Sum-rule bounds on the frontier π polarizability of dibenzo-p-dioxin

Dibenzo-p-dioxin, C₁₂H₈O₂, has the SMILES c1ccc2c(c1)Oc1ccccc1O2, whose order numbers its heavy atoms. It is held planar, with these (y, z) in Å and their images under y → −y and z → −z: C1 (0.70, 3.59), C3 (−1.40, 2.38), C4 (−0.70, 1.17), O7 (1.43, 0). Hydrogens lie on the outer bisectors, with C–H = 1.09 Å. Ĥ is the Coulomb Hamiltonian of 16 π electrons (80 more are frozen) in 11 orbitals: π₁² π₂² π₃² π₄² π₅² π₆² π₇² π₈² of Hartree–Fock (RHF) in 6-31G, and the lowest 3 of the 6 virtual π combinations closest to the STO-3G space. Its rounded integrals define a finite-basis problem, not the continuum one. Energies are in Eh, with totals counted from E(RHF) = −608.546 Eh. The Fock levels are π₁ −0.667 (26% each on O14 and O7), π₂ −0.600 (41% each on O14 and O7), π₃ −0.525, π₄ −0.471, π₅ −0.357, π₆ −0.356, π₇ −0.329, π₈ −0.294 (14% each on O14 and O7), π₉ 0.194, π₁₀ 0.213 and π₁₁ 0.220. Percentages are uncertified weights of orbitals on atoms and, below, of vectors in excitations i → a of the RHF determinant (only the largest are listed).

ψ is the lowest of 2335 ¹Ag states (in D₂h). An excited state n, at ω above it, has strength s = |⟨n|Z|ψ⟩|², where Z sums the electrons' coordinates. Bound α_zz = 2Σs/ω, and likewise α_yy, in atomic units, from the sums m_k = Σsωᵏ, which are expectation values in ψ, and a sharp floor under ω. Bounds are rounded outwards. Widths are taken from the printed bounds; other table entries, intermediate steps and diagnostics use unrounded values.

Z takes ψ into 2260 excited ¹B₁u states, as 37% π₇ → π₉, 30% π₈ → π₁₀ and 18% π₅ → π₁₁. The lowest (51% π₈ → π₁₀) has ω ≥ Δ = 0.292. Both ψ and Δ come from an untimed diagonalization, and are then verified. The sums are m₀ = 12.0745, m₁ = 4.92482, m₂ = 2.22090 and m₃ = 1.20208. Putting every ω at Δ gives Unsöld's α_zz ≤ 2m₀/Δ = 24.149/0.292 ≈ 82.8. The mean is a₁ = m₁/m₀ = 0.40787, so by convexity α_zz ≥ 24.149/0.40787 ≈ 59.2. With the variance b₁² = m₂/m₀ − a₁² ≈ 0.01758, the worst case is a 2×2 matrix with elements a₁, b₁ and a* that has one level at Δ. That needs a* = 0.292 + 0.01758/(0.40787 − 0.292) ≈ 0.4437, so α_zz ≤ 24.149/(0.40787 − 0.01758/0.4437) ≈ 65.6. From m₃ the true element is a₂ ≈ 0.9881, and 24.149/(0.40787 − 0.01758/0.9881) ≈ 61.90 is a lower bound again. In general the sums through m_2k fix k Lanczos steps, and α_zz = 2m₀/(a₁ − b₁²/(a₂ − b₂²/…)). As the derivatives of 1/ω alternate in sign, this is too low when cut off after a_k (Gauss), and too high when closed by the a* that puts a pole at Δ (Radau):
k | a_k | b_k | a* | α_zz ≥ | ≤ | width/middle
1 | 0.4079 | 0.1326 | 0.4437 | 59.2 | 65.6 | 10%
2 | 0.9881 | 0.3141 | 0.4732 | 61.90 | 62.68 | 1.3%
3 | 1.044 | 0.4744 | 0.6866 | 62.20 | 62.37 | 0.27%
4 | 1.223 | 0.5973 | 0.9568 | 62.280 | 62.326 | 0.074%
5 | 1.438 | 0.6576 | 1.190 | 62.305 | 62.318 | 0.021%

The 5 steps take 27 ms. At k = 2, Gauss puts the rounded strengths 11.53 at 0.379 and 0.55 at 1.017, and Radau 2.97 at 0.292, 8.79 at 0.421 and 0.30 at 1.156. The uncertified spectrum's main lines are 0.865 at 0.293 (51% π₈ → π₁₀), 7.22 at 0.370 (56% π₇ → π₉) and 3.12 at 0.414 (59% π₅ → π₁₁). Radau's pole at Δ gives 33% of its bound, but the real level only 9.5% of α_zz. The upper side has 47% of the unrounded slack. The oscillator strengths sum to 2m₁ = 9.85, against 16 active electrons.

Y takes ψ into 2240 excited ¹B₂u states, as 32% π₅ → π₉, 29% π₆ → π₁₀ and 25% π₇ → π₁₁. The lowest (40% π₅ → π₉) has ω ≥ Δ = 0.376. Here m₀ = 8.137, so α_yy ≤ 16.27/0.376 ≈ 43.3, and then:
k | a_k | b_k | a* | α_yy ≥ | ≤ | width/middle
1 | 0.4532 | 0.08527 | 0.4702 | 35.9 | 37.2 | 3.6%
2 | 0.8427 | 0.2512 | 0.5455 | 36.60 | 36.73 | 0.35%
3 | 1.162 | 0.5078 | 0.7941 | 36.658 | 36.680 | 0.060%

By each table's last row, the difference α_zz − α_yy lies in [25.625, 25.660], and its sign is settled at k = 1. At a frequency ν < 0.292, 2/ω becomes 1/(ω − ν) + 1/(ω + ν). At k = 5, the ν² coefficient of α_zz lies in [445.6, 447.8], and α_zz(ν) in:
ν | k = 1 | k = 2 | k = 5
0.088 | [62.0, 70.8] | [65.3, 66.7] | [65.970, 66.005]
0.18 | [73.5, 96.5] | [79.6, 84.6] | [81.45, 81.80]
0.26 | [99.7, 250.2] | [116, 167] | [125.2, 135.1]